A particle in a polyiamond of 35 triangles

·· ·· ▲A ▼B ▲C ▼D ▲E ▼F ▲G ·· ··
▼H ▲I ▼J ▲K ▼L ▲M ▼N ▲O ▼P ▲Q ▼R
·· ·· ▲S ▼T ▲U ▼V ▲W ▼X ▲Y ·· ··
▼Z ▲a ▼b ▲c ▼d ▲e ▼f ·· ·· ·· ··
·· ·· ·· ▼g ▲h ▼i ·· ·· ·· ·· ··

These equilateral triangles of side 1 are joined along their common edges. Bound the lowest eigenvalue λ₁ of the continuum −∇² with hard walls. How much must be known about the higher levels?

Bounds are rounded outwards (lower ones down, upper ones up), and the tabulated levels μ are rounded down and Ritz values up. Gaps come from the printed bounds.

The area is 35√3/4, so Faber–Krahn gives λ₁ ≥ 1.198. Along the three lattice directions, chord lengths ℓ are at most (6, 5, 4) in M; (6, 4, 4) in K and L; (5, 4, 4) in U, V, W, d, e and f. Each chord costs at least π²/ℓ², |∇ψ|² is 2/3 of the three squared derivatives' sum, and no triangle, listed or not, has a smaller Σ1/ℓ² than the first, so λ₁ ≥ (2π²/3)(1/36 + 1/25 + 1/16) ≥ 0.8571.

Crouzeix–Raviart functions are linear on each triangle and match only at edge midpoints. Their lowest level μ obeys μu = 16u − 4s, where s sums u over the other edges of an edge's two triangles. By Collatz–Wielandt, the largest s/u for any positive u on the 42 inner edges bounds μ from below:

edge | u | s | s/u ≤
AB | 14 | 23 + 28 = 51 | 3.643
AJ | 23 | 14 + 22 + 48 = 84 | 3.653
BC | 28 | 14 + 31 + 55 = 100 | 3.572
CD | 31 | 28 + 55 + 30 = 113 | 3.646
CL | 55 | 28 + 31 + 66 + 76 = 201 | 3.655
DE | 30 | 31 + 26 + 52 = 109 | 3.634
EF | 26 | 30 + 52 + 13 = 95 | 3.654
EN | 52 | 30 + 26 + 74 + 59 = 189 | 3.635
FG | 13 | 26 + 20 = 46 | 3.539
GP | 20 | 13 + 40 + 18 = 71 | 3.550
HI | 7 | 22 | 3.143
IJ | 22 | 23 + 7 + 48 = 78 | 3.546
JK | 48 | 23 + 22 + 66 + 62 = 173 | 3.605
KL | 66 | 55 + 48 + 62 + 76 = 241 | 3.652
KT | 62 | 48 + 66 + 43 + 69 = 226 | 3.646
LM | 76 | 55 + 66 + 74 + 82 = 277 | 3.645
MN | 74 | 52 + 76 + 82 + 59 = 269 | 3.636
MV | 82 | 76 + 74 + 79 + 70 = 299 | 3.647
NO | 59 | 52 + 74 + 40 + 49 = 215 | 3.645
OP | 40 | 20 + 59 + 49 + 18 = 146 | 3.650
OX | 49 | 59 + 40 + 52 + 28 = 179 | 3.654
PQ | 18 | 20 + 40 + 5 = 65 | 3.612
QR | 5 | 18 | 3.600
ST | 43 | 62 + 25 + 69 = 156 | 3.628
Sb | 25 | 43 + 17 + 31 = 91 | 3.640
TU | 69 | 62 + 43 + 79 + 66 = 250 | 3.624
UV | 79 | 82 + 69 + 66 + 70 = 287 | 3.633
Ud | 66 | 69 + 79 + 46 + 46 = 240 | 3.637
VW | 70 | 82 + 79 + 52 + 42 = 255 | 3.643
WX | 52 | 49 + 70 + 42 + 28 = 189 | 3.635
Wf | 42 | 70 + 52 + 31 = 153 | 3.643
XY | 28 | 49 + 52 = 101 | 3.608
Za | 5 | 17 | 3.400
ab | 17 | 25 + 5 + 31 = 61 | 3.589
bc | 31 | 25 + 17 + 46 + 24 = 112 | 3.613
cd | 46 | 66 + 31 + 24 + 46 = 167 | 3.631
cg | 24 | 31 + 46 + 10 = 87 | 3.625
de | 46 | 66 + 46 + 31 + 24 = 167 | 3.631
ef | 31 | 42 + 46 + 24 = 112 | 3.613
ei | 24 | 46 + 31 + 10 = 87 | 3.625
gh | 10 | 24 + 10 = 34 | 3.400
hi | 10 | 24 + 10 = 34 | 3.400

So μ ≥ 16 − 4×201/55 = 76/55, from CL. Liu's bound 1/λ₁ ≤ 1/μ + (0.1893h)² allows for what such functions miss on triangles of side h. With h = 1 it gives λ₁ ≥ 1.316. From above, take a continuous piecewise linear ψ with these values on the lattice with h = 1/2, where dots lie on the wall:

             ·   ·   ·   ·   ·   ·   ·
           ·   4   6   7   7   6   3   ·
 ·   ·   ·   4   9  13  14  12   8   4   ·   ·   ·
   ·   0   2   8  14  18  17  13   7   2   0   ·
     ·   ·   ·  12  18  19  16   9   ·   ·   ·
           ·   8  15  18  16  10   4   ·
 ·   ·   ·   5  11  15  14   9   ·   ·   ·
   ·   0   2   6  10  11   7   ·
     ·   ·   ·   5   7   5   ·
               ·   3   3   ·
                 ·   ·   ·

With Σψ² = 5206 and Σψψ′ = 13963 over neighbouring pairs, λ₁ ≤ 32(15618 − 13963)/(15618 + 13963) ≤ 1.791. On finer meshes, the same two methods give:

h | edges | μ | lower | upper | gap/upper | time
1/2 | 189 | 1.5839 | 1.561 | 1.781 | 12% | 20 ms
1/4 | 798 | 1.633 | 1.627 | 1.706 | 4.6% | 30 ms
1/8 | 3276 | 1.65259 | 1.651 | 1.681 | 1.8% | 70 ms
1/16 | 13272 | 1.660 | 1.659 | 1.672 | 0.78% | 1.0 s (also bounding λ₂ to λ₅)

The finest mesh also proves λ₂ ≥ ρ = 3.38. For a normalized trial state u of energy Λ < ρ and a field σ with div σ = −Λu, let η² = ∫|σ − ∇u|². Lehmann–Goerisch gives 1/λ₁ ≤ 1/Λ + ρη²/(Λ²(ρ − Λ)).

degree | triangles | η² | lower | upper Λ | gap/upper | time
2 | 140 | 0.021 | 1.639 | 1.6802 | 2.5% | 20 ms
4 | 140 | 0.0052 | 1.658 | 1.669 | 0.66% | 30 ms
2 | 288, graded | 0.0029 | 1.6623 | 1.6681 | 0.35% | 30 ms
4 | 436, graded | 2.5×10⁻⁵ | 1.665469 | 1.665519 | 0.0030% | 80 ms

Keep degree 4 without grading, whose lowest Ritz values are 1.6688, 3.391, 4.411 and 6.049. With n states, ρ must bound level n + 1 and exceed the n-th of these.

n | source of ρ | ρ | λ₁ ≥ | gap/1.6688
1 | two equal discs (Krahn–Szegő) | 2.39 | 1.651 | 1.1%
1 | h = 1/2 | 3.17 | 1.657 | 0.71%
1 | h = 1/4 | 3.32 | 1.658 | 0.65%
1 | h = 1/16 | 3.38 | 1.658 | 0.65%
2 | h = 1/16 | 4.37 | 1.6603 | 0.51%
4 | h = 1/16 | 7.18 | 1.6619 | 0.41%